Counting the levels of CaH²⁰⁺ under −128/9 at R = 3

An electron in ℝ³ has H = −½Δ − 20/r_A − 1/r_B in atomic units, with A and B fixed 3 apart. How many states, not counting spin, lie below E = −128/9?

Intervals for energies are rounded outwards (lower ends down, upper ends up). The percentage comes from the printed numbers.

The united atom, of charge 21, has n < 63/16 there, or 1 + 4 + 9 = 14 states. Separate atoms, each shifted by the other charge over R, have 1 + 4 + 9 = 14 on A under −125/9 and 0 on B under −68/9. The classical phase space holds 18.2. None of this is a proof.

With ξ = (r_A+r_B)/3, η = (r_B−r_A)/3 and axial angular momentum ±m, 2r_Ar_B(H + 128/9) splits into
X = −∂(ξ²−1)∂ + m²/(ξ²−1) + 64(ξ²−1) − 63ξ and Y = −∂(1−η²)∂ + m²/(1−η²) + 64(1−η²) − 57η.
Its positive prefactor keeps the number of negative directions, so each pair of eigenvalues with αᵢ + βⱼ < 0 is one level under −128/9, whose united-atom name has l = j+m and n = i+l+1. On Laguerre and Legendre series X and Y are diagonal plus squares. Dropping all squares gives αᵢ ≥ 16(2i+m+1) − m²/4 − 19089/256 and βⱼ ≥ l(l+1) − 57. Keeping the squares among the first N and L coefficients raises these floors, and setting the other coefficients to zero gives ceilings. That brackets the number of levels at each m:
N | L | m=0 | m=1 | m=2 | m≥3 | states | time
0 | 0 | 0–31 | 0–22 | 0–15 | 0–13 | 0–131 | 1 ms
2 | 3 | 2–24 | 2–16 | 1–10 | 0–5 | 8–86 | 5 ms
3 | 5 | 5–18 | 3–10 | 1–5 | 0–1 | 13–50 | 6 ms
4 | 7 | 6–12 | 3–6 | 1–2 | 0 | 14–28 | 6 ms
5 | 9 | 6–8 | 3–4 | 1 | 0 | 14–18 | 7 ms
6 | 12 | 6 | 3 | 1 | 0 | 14 | 8 ms

Here are the eigenvalues, each certified to a unit in its last place, and the last β with which each α has a negative sum. All of them grow with m, so the first empty m ends the list.
m = 0: α = −50.2, −22.0, 10.6, 46.7, …; β = −38.6, −3.4, 28.0, 54.9, …. −50.2 pairs up to 28.0 (1sσ to 3dσ); −22.0 pairs up to −3.4 (2sσ, 3pσ); 10.6 pairs up to −38.6 (3sσ).
m = 1: α = −37.3, −6.7, 27.7, …; β = −20.1, 13.3, 42.7, …. −37.3 pairs up to 13.3 (2pπ, 3dπ); −6.7 pairs up to −20.1 (3pπ).
m = 2: α = −24.1, 8.6, …; β = −1.5, 30.2, …. −24.1 pairs up to −1.5 (3dδ).
m = 3: α = −10.7, …; β = 17.4, …. No sum is negative.
That makes exactly 6 + 2×(3 + 1) = 14 states.

The last level in is 3sσ, in [−22.6, −22.5], and the first out is 4fσ, in [−13.0, −12.9]. Phase space was 30% too high.

At R = 1.5, X's last terms become 16(ξ²−1) − 31.5ξ, and Y's 16(1−η²) − 28.5η.
m = 0: α = −27.1, −14.5, 2.3, 22.3, …; β = −18.3, 0.9, 16.7, 27.4, …. −27.1 pairs up to 16.7 (1sσ to 3dσ); −14.5 pairs up to 0.9 (2sσ, 3pσ); 2.3 pairs up to −18.3 (3sσ).
m = 1: α = −22.2, −7.1, 11.5, …; β = −7.8, 9.8, 23.7, …. −22.2 pairs up to 9.8 (2pπ, 3dπ); −7.1 pairs up to −7.8 (3pπ).
m = 2: α = −16.8, 0.4, …; β = 2.9, 19.1, …. −16.8 pairs up to 2.9 (3dδ).
m = 3: α = −11.2, …; β = 14.1, …. No sum is negative.
That makes exactly 6 + 2×(3 + 1) = 14 states.

At R = 6, X's last terms become 256(ξ²−1) − 126ξ, and Y's 256(1−η²) − 114η.
m = 0: α = −97.1, −36.9, 27.4, 95.6, …; β = −79.5, −12.4, 50.9, 109.9, …. −97.1 pairs up to 50.9 (1sσ to 3dσ); −36.9 pairs up to −12.4 (2sσ, 3pσ); 27.4 pairs up to −79.5 (3sσ).
m = 1: α = −68.1, −5.7, 60.5, …; β = −45.0, 20.3, 81.5, …. −68.1 pairs up to 20.3 (2pπ, 3dπ); −5.7 pairs up to −45.0 (3pπ).
m = 2: α = −38.9, 25.5, …; β = −10.4, 53.0, …. −38.9 pairs up to −10.4 (3dδ).
m = 3: α = −9.7, …; β = 24.3, …. No sum is negative.
That makes exactly 6 + 2×(3 + 1) = 14 states.